Cutting a 15-site piece of the square lattice into fragments: lower bounds in the Hubbard model

The sites, with one orbital each, lie on a square grid:

     1
     2
 3   4   5       6   7
 8   9  10  11  12  13
            14  15

The 18 nearest-neighbour bonds are 1–2, 3–4–5, 6–7, 8–9–10–11–12–13, 14–15, 2–4, 3–8, 4–9, 5–10, 6–12, 7–13, 11–14 and 12–15. The Hamiltonian is H = −t Σ hᵢⱼ + U Σ nᵢ↑nᵢ↓, where hᵢⱼ = Σσ (c†ᵢσ cⱼσ + h.c.) hops along a bond. Here t = 1 and U = 12, so energies are in units of t.

We bound E₀, the lowest energy of this finite lattice model with 10 electrons, using interacting pieces of at most six sites.

Bounds are rounded outwards (lower ones down, upper ones up, after a tiny safety margin that can shift even round values). Gaps and percentages come from the printed numbers.

From above, the best determinant found, with Sᶻ = 5, gives −8.850 and a matrix-product state of bond dimension 200 gives E₀ ≤ −10.913, with a hopping energy of −12.5. For a lower bound, put xᵢ = nᵢ − 1 and qᵢ = xᵢ²/2. Since Σxᵢ = −5, the on-site terms equal 12Σqᵢ − 30, and any multiple μ(Σxᵢ + 5) can be subtracted. If H is cut into pieces, E₀ is at least the sum of their lowest eigenvalues, each taken over all electron numbers N and spins S (Anderson's bound).

Start with the bonds. Each term is shared equally among those of the 18 pieces that contain it. Here μ = −5.4, which leaves a constant of −3. Like pieces share a row.

piece | how many | N, S | energy ≥
−h₁₂ + 12q₁ + 6q₂ + 5.4x₁ + 2.7x₂ | 1 | 1, 1/2 | −0.562
−h₂₄ + 6q₂ + 3q₄ + 2.7x₂ + 1.35x₄ | 6 | 2, 0 | −0.807
−h₃₈ + 6(q₃ + q₈) + 2.7(x₃ + x₈) | 4 | 1, 1/2 | −0.701
−h₄₉ + 3q₄ + 4q₉ + 1.35x₄ + 1.8x₉ | 2 | 2, 0 | −0.916
−h₅,₁₀ + 6q₅ + 4q₁₀ + 2.7x₅ + 1.8x₁₀ | 3 | 1, 1/2 | −0.752
−h₉,₁₀ + 4(q₉ + q₁₀) + 1.8(x₉ + x₁₀) | 2 | 2, 0 | −0.829

So E₀ ≥ −3 − 0.562 − 6×0.807 − 4×0.701 − 2×0.916 − 3×0.752 − 2×0.829 = −16.954. The pieces' ground states disagree: ⟨q₂⟩ is 0.074 in {2, 4} but 0.287 in {1, 2} (the symmetry-averaged trial state has 0.116). Moving a little of a term to the piece where it contributes the higher energy raises the sum.

The next table tunes the shares, then adds a free-electron piece that spans the whole graph (its minimum is −Σ|one-electron levels|), and then lets overlapping pieces trade terms Sᵢ·Sⱼ, xᵢxⱼ and longer hops that cancel in the sum. Each entry has its own tuned μ. A piece that lies inside a larger one is dropped. A linking piece is a bond that those rings miss, with its neighbours if that makes at most six.

pieces | how many | sites in each | equal | tuned | free piece | trades | gap/hopping energy | seconds
bonds | 18 | 2 | −16.87 | −16.51 | −15.46 | −15.46 | 36% | 1.1
stars (a site and its neighbours) | 14 | 3–5 | −14.80 | −13.22 | −13.22 | −12.94 | 16% | 5.1
connected triples | 30 | 3 | −16.71 | −15.91 | −15.18 | −14.29 | 27% | 12
squares with linking pieces | 6 | 4–6 | −12.63 | −11.99 | −11.99 | −11.93 | 8.1% | 9.6
connected sets of four | 47 | 4 | −14.50 | −12.29 | −12.28 | −12.18 | 10% | 50
fused squares (joined in pairs where they share a bond) with linking pieces | 5 | 4–6 | −12.41 | −11.77 | −11.77 | −11.67 | 6.1% | 10

For the fused squares with linking pieces, the three steps remove 43%, 0% and 7% of the equal shares' gap.

Here is a whole certificate on the fused squares with linking pieces, with the shares from the column “tuned” rounded. Here μ = −5, which leaves a constant of −5. A piece's slack is its mean in the trial state less its bound.

piece | copies | N, S | energy ≥ | slack
−(h₁₂ + h₂₄) − 0.3h₃₄ − 0.4(h₄₅ + h₄₉) + 12(q₁ + q₂) + 1.2q₃ + 7.1q₄ + 2q₅ + 1.4q₉ + 5(x₁ + x₂) + 0.5x₃ + 3.3x₄ + 0.9x₅ + 0.7x₉ | 1 | 4, 0 | −1.362 | 0.107
−0.7(h₃₄ + h₉,₁₀) − (h₃₈ + h₈₉) − 0.6(h₄₅ + h₄₉) − 0.5h₅,₁₀ + 10.8q₃ + 4.9q₄ + 6.9q₅ + 12q₈ + 9.8q₉ + 4q₁₀ + 4.5x₃ + 1.7x₄ + 2.7x₅ + 5x₈ + 3.9x₉ + 1.5x₁₀ | 1 | 5, 1/2 | −1.547 | 0.174
−0.5h₅,₁₀ − 0.3h₉,₁₀ − h₁₀,₁₁ − 0.2(h₁₁,₁₂ + h₁₁,₁₄) + 3.1q₅ + 0.8q₉ + 8q₁₀ + 6.3q₁₁ + 0.5q₁₂ + 1.2q₁₄ + 1.4x₅ + 0.4x₉ + 3.5x₁₀ + 2.8x₁₁ + 0.3x₁₂ + 0.6x₁₄ | 1 | 3, 1/2 | −1.216 | 0.270
−(h₆₇ + h₆,₁₂ + h₇,₁₃ + h₁₂,₁₃) + 12(q₆ + q₇ + q₁₃) + 6.9q₁₂ + 5(x₆ + x₇ + x₁₃) + 2.8x₁₂ | 1 | 2, 0 | −1.321 | 0.137
−0.8(h₁₁,₁₂ + h₁₁,₁₄) − (h₁₂,₁₅ + h₁₄,₁₅) + 5.7q₁₁ + 4.6q₁₂ + 10.8q₁₄ + 12q₁₅ + 2.2x₁₁ + 1.9x₁₂ + 4.4x₁₄ + 5x₁₅ | 1 | 2, 0 | −1.363 | 0.208

So E₀ ≥ −5 − 1.362 − 1.547 − 1.216 − 1.321 − 1.363 = −11.809. The slacks add up to 0.896, which is this certificate's gap, and 30% of that lies in the piece on {5, 9, 10, 11, 12, 14}. The best entry in the table of all the cuts gives −11.67 ≤ E₀ ≤ −10.913.